Energy bounds for the spin-½ Heisenberg chain with bonds from the substitution A → AAAB, B → AA

An infinite chain has spins Sₙ of length ½ (ħ = 1). A bond of type A adds −2 Sₙ·Sₙ₊₁ to H, and one of type B adds Sₙ·Sₙ₊₁. The letters are those of the infinite word that A → AAAB, B → AA generates. Bound the ground-state energy per site, e.

Bounds are rounded outwards (lower ones down, upper ones up). Gaps come from the printed bounds.

The word begins AAABAAABAAABAAAAABAAABAA. The letter counts transform by [[3, 2], [1, 0]], with leading eigenvalue (3 + √17)/2, so A and B have frequencies (−1 + √17)/4 and (5 − √17)/4. Counting longer words in the substituted ones gives theirs likewise. Share each term equally among the windows of three spins that hold it. H is the sum of the windows' operators, so e is at least the mean of their lowest levels.

bonds | frequency | operator | lowest level
AA | (−3 + √17)/2 | −S₁·S₂ − S₂·S₃ | −0.5
AB | (5 − √17)/4 | −S₁·S₂ + 0.5 S₂·S₃ | (1 − 2√7)/8 ≈ −0.5364
BA | (5 − √17)/4 | 0.5 S₁·S₂ − S₂·S₃ | (1 − 2√7)/8 ≈ −0.5364

So e ≥ −0.5160.

On four spins equal shares give −0.5096. Shares may depend on the word, if they still add up along the chain. These optimized and rounded ones do better:

bonds | frequency | operator | lowest level
AAA | (−11 + 3√17)/4 | −0.5 S₁·S₂ − S₂·S₃ − 0.5 S₃·S₄ | −0.5
AAB | (5 − √17)/4 | −0.5 S₁·S₂ − 1.5 S₂·S₃ + 0.5 S₃·S₄ | −0.7632
ABA | (5 − √17)/4 | 0 | 0
BAA | (5 − √17)/4 | 0.5 S₁·S₂ − 1.5 S₂·S₃ − 0.5 S₃·S₄ | −0.7632

So e ≥ −0.5058.

On five spins equal shares give −0.5037. These optimized and rounded ones do better:

bonds | frequency | operator | lowest level
AAAA | −4 + √17 | −S₂·S₃ − S₃·S₄ | −0.5
AAAB | (5 − √17)/4 | 0 | 0
AABA | (5 − √17)/4 | −S₁·S₂ − 1.25 S₂·S₃ + 0.5 S₃·S₄ − 0.75 S₄·S₅ | −0.99614
ABAA | (5 − √17)/4 | −0.75 S₁·S₂ + 0.5 S₂·S₃ − 1.25 S₃·S₄ − S₄·S₅ | −0.99614
BAAA | (5 − √17)/4 | 0 | 0

So e ≥ −0.4984.

From above, cut the chain into blocks in symmetrized ground states, so that cut bonds average to zero. For example, open blocks have ground energies −0.500 for A, −0.750 for B, −1.500 for AAA, −1.545 for AAB and −1.541 for ABA. Optimized cuts give e ≤ −0.304 for blocks of up to 2 spins, −0.384 for 4, −0.422 for 6, −0.439 for 8, −0.449 for 10, −0.455 for 12 and −0.459 for 14. With up to six, the main blocks are AABAA (44% of the spins), BAAAB (31%) and BAAAA (12%). After 5 substitutions A and B become blocks of 634 and 356 spins that tile the chain with the frequencies of A and B. On them, matrix-product states of bond dimension 16 have energies of at most −308.66 and −173.11, so the mean energy over the mean length gives e ≤ −0.4867.

In the optimized lower bounds below, each window may pass to the next any operator on their common spins, which can beat the shares printed above. A gap is the distance to −0.4867, as a fraction of |e| ≈ 0.4867.

spins | words | equal shares | gap | optimized | gap | time
3 | 3 | −0.5160 | 6.0% | −0.5160 | 6.0% | 0.08 s
4 | 4 | −0.5096 | 4.7% | −0.5057 | 3.9% | 0.1 s
5 | 5 | −0.5037 | 3.5% | −0.4983 | 2.4% | 0.2 s
6 | 7 | −0.502 | 3.1% | −0.4964 | 2.0% | 0.4 s
7 | 8 | −0.500 | 2.7% | −0.4950 | 1.7% | 0.7 s
8 | 9 | −0.500 | 2.7% | −0.4948 | 1.7% | 3 s

Hence −0.4948 ≤ e ≤ −0.4867. The lower bound comes from the optimized windows of eight spins in this table, by a separate certificate that is not printed.